Bound states of a network with two attractive vertices and four leads

The wires are AC, AG of length 1; AB, CD, DE, EF, EG, EH, FH, HI of length 2. Half-infinite leads start at A (two of them), C and G. A continuous ψ has the energy ∫ψ′² + Σαψ(vertex)², with α = −1/2 at A and B; α = 0 at C, E and I; α = 1 at D; α = 2 at F and G; α = 3 at H. Count the levels λ = −κ² below the continuum, and bound them.

Bounds on λ and κ are rounded outwards (lower ones down, upper ones up), and for the supersolution κ coth κℓ is rounded down and κ/sinh κℓ up. Percentages and factors come from the printed bounds, and are rounded up.

For given vertex values, named after the vertices, the least energy is approached with ψ linear on the wires and nearly constant on the leads:

2A² + 3C²/2 + 2D² + 2E² + 3F² + 7G²/2 + 9H²/2 + I²/2 − AB − 2AC − 2AG − CD − DE − EF − EG − EH − FH − HI
= (1/2)(I − H)² + (3/2)(C − 2A/3 − D/3)² + (11/6)(D − 2A/11 − 3E/11)² + 3(F − E/6 − H/6)² + (47/12)(H − 7E/47)² + (1751/1034)(E − 94A/1751 − 517G/1751)² + (5870/1751)(G − 899A/2935)² + (2798/2935)(A − 2935B/5596)² − (2935/11192)B².

With one negative square, there is exactly one negative level.

Cutting every wire at its midpoint lowers all levels, and forcing ψ = 0 at a vertex's neighbours raises the lowest. Either way, each attractive vertex is left at the centre of a star, whose κ solves one equation.

vertex | cut star | pinned star
A | κ[2 + 2 tanh(κ/2) + tanh(κ)] = 1/2, κ ≤ 0.208 | unbound: Σ1/ℓ = 5/2 ≥ 1/2
B | κ[tanh(κ)] = 1/2, κ ≤ 0.772 | unbound: Σ1/ℓ = 1/2 ≥ 1/2

So λ₁ ≥ −0.596. No pinned star binds, though the network does.

For given vertex values, the least energy plus κ²∫ψ² is a quadratic form. Its matrix Q has the diagonal α + κ×(leads) + Σκ coth κℓ and the off-diagonals −κ/sinh κℓ. At κ = 0.39, (κ coth κℓ, κ/sinh κℓ) is (1.050, 0.976) for ℓ = 1; (0.597, 0.453) for ℓ = 2. Rounded down and applied to (11, 52, 6, 2, 2, 1, 3, 1, 1), Q gives

A: 2.977×11 − 0.453×52 − 0.976×(6 + 3) = 0.407
B: 0.097×52 − 0.453×11 = 0.061
C: 2.037×6 − 0.976×11 − 0.453×2 = 0.58
D: 2.194×2 − 0.453×(6 + 2) = 0.764
E: 2.388×2 − 0.453×(2 + 1 + 3 + 1) = 1.605
F: 3.194×1 − 0.453×(2 + 1) = 1.835
G: 4.037×3 − 0.976×11 − 0.453×2 = 0.469
H: 4.791×1 − 0.453×(2 + 1 + 1) = 2.979
I: 0.597×1 − 0.453×1 = 0.144

Such a positive vector with no negative row (a supersolution) makes Q positive semidefinite, so λ₁ ≥ −0.1521. In general Q has one negative pivot for each level below −κ². Take the pivots from A to I.

At κ = 0.382 they are 2.95, 0.024, 0.753, 1.91, 2.27, 3.10, 0.115, 4.40, 0.547, and at 0.381 the negative one is G's −0.16, so −0.14593 ≤ λ₁ ≤ −0.14516.

Against that upper bound, κ² of the deepest cut star overstates the binding energy by at most a factor of 4.2, and the supersolution, with κ set just above the numerical ground state's, overstates it by at most 4.8%.

With R the inverse of the zero-energy form's matrix, changing one α by −1/Rᵥᵥ makes that form singular, and a level passes through zero.

vertex | α | Rᵥᵥ | the count becomes
A | −1/2 | 0 | 1 for every α
B | −1/2 | −3.813 | 0 for α ≥ about −0.238
C | 0 | 0.7324 | 2 for α < about −1.37
D | 1 | 0.5913 | 2 for α < about −0.691
E | 0 | 0.6165 | 2 for α < about −1.62
F | 2 | 0.3630 | 2 for α < about −0.755
G | 2 | 0.2983 | 2 for α < about −1.35
H | 3 | 0.26899 | 2 for α < about −0.718
I | 0 | 2.269 | 2 for α < about −0.441